Exactly solvable pieces for the spin-3/2 Heisenberg model on a bond-depleted triangular lattice, J = (−2/3, 1, 3/4, 2/3)

Spins 3/2 sit on an infinite triangular lattice with 1/3 of its bonds removed. Its 2D cell has four sites (A1, A2, B1, B2), and A2(−1,0) is A2 shifted by (−1,0) cells. Each cell's eight bonds form four symmetry classes:
class 1, J₁ = −2/3: A1–A2, A1–A2(−1,0) (making chains)
class 2, J₂ = 1: A1–B2, A2–B1(1,0) (making dimers)
class 3, J₃ = 3/4: A1–B1, A2–B2 (making dimers)
class 4, J₄ = 2/3: A1–B1(0,1), A2–B2(0,−1) (making dimers)
H = Σ J Sᵢ·Sⱼ counts each bond once, with ħ = 1. Bound the ground-state energy per site, e.

Decimal bounds are rounded outwards (lower ones down, upper ones up). Gaps and percentages come from the printed numbers.

Let cₖ be the mean of ⟨S·S⟩ over class k. The classes have 1/2, 1/2, 1/2 and 1/2 bonds per site, so e = −(1/3)c₁ + (1/2)c₂ + (3/8)c₃ + (1/3)c₄. An operator inequality on a small piece, averaged over its symmetry copies, constrains c₁, c₂, c₃ and c₄ in any state. Minimizing e under such constraints gives a lower bound. A piece's sites are numbered as listed, and a sum of spins shares its letter with its quantum number.

Single bonds allow −15/4 ≤ c₁, c₂, c₃, c₄ ≤ 9/4, so e ≥ −169/32, with the optimum c = (9/4, −15/4, −15/4, −15/4).

Stars.
(a) On the two-arm star {A1, B1, B2}, K = S₂+S₃ and T = S₁+K give S₁·K = (1/2)T(T+1) − (1/2)K(K+1) − 15/8, with minimum −6 at (K, T) = (3, 3/2) (next −9/2 at (2, 1/2), then −7/2 at (3, 5/2)). Its bonds 1–3 (class 2) and 1–2 (class 3) give c₂ + c₃ ≥ −6, which the last optimum's −15/2 violates.
(b) The two-arm star {A1, B2, B1(0,1)} has the levels of (a). Its bonds 1–2 (class 2) and 1–3 (class 4) give c₂ + c₄ ≥ −6, which the last optimum's −15/2 violates.
(c) On the three-arm star {A1, B1, B2, B1(0,1)}, K = S₂+S₃+S₄ and T = S₁+K give S₁·K = (1/2)T(T+1) − (1/2)K(K+1) − 15/8, with minimum −33/4 at (K, T) = (9/2, 3) (next −27/4 at (7/2, 2), then −21/4 at (5/2, 1)). Its bonds 1–3 (class 2), 1–2 (class 3) and 1–4 (class 4) give c₂ + c₃ + c₄ ≥ −33/4, which the last optimum's −45/4 violates.
By c₁ ≤ 9/4, (a), (b) and (c), e = (1/3)(−c₁) + (1/6)(c₂ + c₃) + (1/8)(c₂ + c₄) + (5/24)(c₂ + c₃ + c₄) ≥ −3/4 − 1 − 3/4 − 55/32 = −135/32, now at c = (9/4, −15/4, −9/4, −9/4).

Simplices gain nothing, as c = (9/4, −15/4, −9/4, −9/4) still satisfies the one inequality kept for these pieces: c₁ + c₂ + c₃ ≥ −21/4, from equal weights on the triangle {A1, A2, B2}.

Pieces with weighted inner bonds gain nothing, as c = (9/4, −15/4, −9/4, −9/4) still satisfies all 126 inequalities kept for these pieces, which aren't listed here.

Trial states give upper bounds.
Put B1 and B2 down and A1 and A2 up in every cell. Then 0 of 2, 2 of 2, 2 of 2 and 2 of 2 bonds are antiparallel, so c = (9/4, −9/4, −9/4, −9/4) and e ≤ −111/32 = −3.46875.
On each antiparallel bond, with i up and j down, now apply exp(−2iθ SˣᵢSʸⱼ), and write s = sin θ, u = cos θ. These gates commute, and a partner of spin S shortens a site's mean spin by u^(2S). Summing 2S over a site's partners gives m = 9. With g = uᵐ⁻¹, a gated bond's ⟨S·S⟩ is multiplied by gᵢgⱼ + s(gᵢ + gⱼ), and any other's by u^(2S) for each partner that its ends don't share:
  c₁ = (9/4)u¹²
  c₂ = −(9/4)u¹⁶ − (9/2)su⁸
  c₃ = −(9/4)u¹⁶ − (9/2)su⁸
  c₄ = −(9/4)u¹⁶ − (9/2)su⁸
At s = 0.1, c ≈ (2.11833, −2.50844, −2.50844, −2.50844) and e ≤ −3.7371.

Each row keeps the pieces above it, except in the last column. Gaps run from the exact fractions above to the −3.7371 of the gated state, relative to its magnitude.
pieces added | inequalities kept for these pieces (the strongest for each left side) | e ≥ | gap | e ≥ from these and single bonds
single bonds | 8 | −5.2813 | 41% | −5.2813
stars | 19 | −4.2188 | 13% | −4.2188
simplices | 1 | −4.2188 | 13% | −5.2813
pieces with weighted inner bonds | 126 | −4.2188 | 13% | −4.2188
The last column also rests on:
  c₁ + 2c₂ + 2c₃ ≥ −39/4, from weights 2 (1–2, 1–3) and 1 (2–3) on the triangle {B1, A1, A2(−1,0)}
  c₁ + 2c₂ + 2c₃ + 2c₄ ≥ −57/4, from weights 2 (1–2, 1–3, 1–4) and 1 (3–4) on the tailed triangle {B1, A1(0,−1), A1, A2(−1,0)}
  for pieces with weighted inner bonds, e = (25/48)(−c₁) + (1/8)c₂ + (1/48)(c₁ + 2c₂ + 2c₃) + (1/6)(c₁ + 2c₂ + 2c₃ + 2c₄) ≥ −75/64 − 15/32 − 13/64 − 19/8 = −135/32
Of the inequalities kept in all rows together, 140 aren't printed above, as no bound in the table needs them.

So −4.2188 ≤ e ≤ −3.7371. The gated state leaves slack 0.1317 in c₁ ≤ 9/4, 0.9831 in (a), 0.9831 in (b) and 0.7247 in (c). Multiplied by 1/3, 1/6, 1/8 and 5/24, that is 9%, 34%, 26% and 31% of the gap of 0.4817. With e ≤ −3.7371, single bonds and the lettered inequalities force c₁ ≥ 0.805; c₂ ≤ −0.661; c₃ ≤ −0.965; c₄ ≤ −0.805.

Varying J₄ alone needs no new inequality. The bound is then a broken line:
J₄ | optimal c | e ≥
0 to 1 | (9/4, −15/4, −9/4, −9/4) | −111/32 − (9/8)J₄
1 to 2 | (9/4, −9/4, −9/4, −15/4) | −87/32 − (15/8)J₄